Weighted cluster bounds for the depleted Kondo model on the sawtooth chain at n = 2/3

Spin-½ electrons move on an infinite one-dimensional lattice with sites A and B in each cell. Each site i of kind B also has a localized spin ½, labelled i′. Each cell's bonds, with the far end's cell offset in brackets, are of two types:
  α (base): A–A(1)
  β (teeth): A–B, B–A(1)
Coordination numbers are 4 for A, and 2 for B.

  H = −Σ_bonds t T_ij + Σ_sites J_K S_i·S_i′,

with T_ij = Σ_σ (c†_iσ c_jσ + h.c.), n_i = n_i↑ + n_i↓ and S_i the spin at i. Here t = 1; J_K = 0 on A; J_K = −8 on B. There are n = 2/3 electrons per site, or 4/3 per cell, and e is the ground-state energy per site. How well do clusters of 2 to 6 sites, and stars, bound e from below?

Bounds are rounded outwards (lower ones down, upper ones up), and levels are rounded down unless marked “about”. Unless stated otherwise, gaps and percentages come from the printed numbers.

Single bonds. Sharing each site's terms equally among its bonds writes H − μ Σ n_i, with μ = −2.5, as a sum of two-site operators h.
  α, 1 per cell (1 = A, 2 = A): h = −T_12 + 0.625(n_1 + n_2). With N = 0 to 4 electrons the lowest levels are 0, −0.375, −0.75, 0.875 and 2.5.
  β, 2 per cell (1 = A, 2 = B): h = −T_12 − 4 S_2·S_2′ + 0.625 n_1 + 1.25 n_2. The levels are 0, 0.4375 − 0.0625√265 ≥ −0.5800, −0.5601, 2.3125 − 0.3125√17 ≥ 1.0240 and 3.75.
A cell has ⟨Σ n_i⟩ = 4/3, so e ≥ [−0.75 + 2 × (−0.58) − 2.5 × 4/3]/2 ≥ −2.6217.

Stars. Give each site its own terms, with μ = −1, and half of each of its bonds. Its neighbours then enter through a single orbital 2, with hopping ½√(Σt²).
  A: Σt² = 4 × 1², so h = −T_12 + n_1, with lowest levels 0, 0.5 − 0.5√5 ≥ −0.6181, 1 − √5 ≥ −1.2361, 1.5 − 0.5√5 ≥ 0.3819 and 2 for N = 0 to 4.
  B: Σt² = 2 × 1², so h = −√0.5 T_12 − 8 S_1·S_1′ + n_1, with lowest levels 0, −0.5 − 0.5√3 ≥ −1.3661, −1.6703, 0.5 − 0.5√11 ≥ −1.1584 and 2 for N = 0 to 4.
So e ≥ [−1.2361 − 1.6703 − 1 × 4/3]/2 ≥ −2.1199.

Upper bounds come from trial states. Uncorrelated sites, filled at random so as to minimize just the on-site terms, have energy −1. A Fermi sea among frozen local spins (a net spin of 0.42 per site) gives e ≤ −1.8459. Matrix-product states of bond dimension 16, 40 and 100 give e ≤ −1.8792, −1.8852 and −1.8864. A gap is the distance from a lower bound to −1.8864, relative to the energy −1 + 1.8864 = 0.8864 gained over the uncorrelated sites.

Anderson's clusters. Averaging a ground state over the lattice's symmetries keeps its energy and gives equivalent terms equal means. So if a cluster operator h has the same total coefficient, for each type of term, as one cell of H − μ Σ n_i, then 2e − (4/3)μ = ⟨h⟩, which is at least the lowest level λ of h over all sectors of particle number and Sᶻ. Each bound has its own best μ, and a cluster's means refer to a mixture of the lowest states of h with the right density. The table gives the lower bound on e when each total is shared equally, and when the shares are optimized. Sites are named by position, so B1 is site B of cell 1.
row | sites | shape | bonds | largest sector | equal weights | optimized | gap | seconds
(a) | A0 B0 A1 | triangle | 1α 2β | 18 | −2.3685 | −2.3685 | 54% | <0.1
(b) | A0 B0 A1 B1 | triangle, one dangling site | 1α 3β | 104 | −2.1961 | −2.1287 | 27% | 0.1
(c) | A0 B0 A1 B1 A2 | two triangles | 2α 4β | 325 | −2.0806 | −1.9689 | 9.3% | 0.3
(d) | A0 B0 A1 B1 A2 B2 | two triangles, one dangling site | 2α 5β | 2136 | −2.0675 | −1.9613 | 8.4% | 6
Optimized, (c) with 5 sites beats every equal-weight row.

Number the sites as listed, from 1. Row (b) has bonds α 13, β 12 23 34. Its optimized weights, at μ = −1.56, round to
  h = −T_13 − 0.09 T_12 − 0.94 T_23 − 0.97 T_34 − 4.42 S_2·S_2′ − 3.58 S_4·S_4′ + 0.17 n_1 + 1.39 n_3 + 0.8 n_2 + 0.76 n_4.
With 0, 1, 2, … electrons the lowest levels are about 0.00, −1.24, −2.178, −2.177, −2.02, −1.18, 0.38, 3.15, 6.24. The proved minimum gives e ≥ [−2.1781 − 1.56 × 4/3]/2 ≥ −2.1291. A separate certificate, not shown, has less rounded coefficients, and its own minimum over all particle numbers gives −2.1287.

Row (c) has bonds α 13 35, β 12 23 34 45. In its certificate, at μ = −1.39, h is the sum over rows of the coefficient times the average of the operators.
operators | equal share | mean at equal shares (uncertified) | optimized coefficient, rounded
T_ij on β bonds, total −2:
  T_12, T_45 | 1/2 | 1.06 | −0.17
  T_23, T_34 | 1/2 | 0.88 | −1.83
n_i on A, total 1.39:
  n_1, n_5 | 2/3 | 0.48 | 0.08
  n_3 | 1/3 | 0.72 | 1.31
The terms that leave no choice add −(T_13 + T_35)/2 − 8(S_2·S_2′ + S_4·S_4′)/2 + 1.39(n_2 + n_4)/2.
The levels are about 0.00, −1.18, −2.03, −2.084, −2.086, −2.00, −1.92, −1.26, 0.15, 2.69, 5.56. The proved minimum gives e ≥ [−2.0861 − 1.39 × 4/3]/2 ≥ −1.9698. A separate certificate with less rounded coefficients gives −1.9689. Equal weights let ⟨n_3⟩ exceed ⟨n_1⟩ by 0.24, and the optimum brings both to about 0.55.

Reweighting (c) gains 0.1117, or 58% of its gap at equal weights. By the unrounded bounds of separate runs, reweighting only n_i gives 14% of that gain and only T_ij gives 10%.

The gap 0.0825 of (c) splits among the terms of H by the difference of their uncertified means:
term | coefficient per site | mean in the bound | in the best trial state | part of the gap
T_ij on α bonds | −0.5 | 0.7850 | 0.7214 | 0.032
T_ij on β bonds | −1 | 0.8865 | 0.8713 | 0.015
S_i·S_i′ on B | −4 | 0.1725 | 0.1636 | 0.036

Result: −1.9613 ≤ e ≤ −1.8864, a gap of 8.4%. The lower bound comes from row (d), by a separate certificate that is not shown. The best mean-field energy found, −1.8459, is too high by 0.0405 to 0.1154.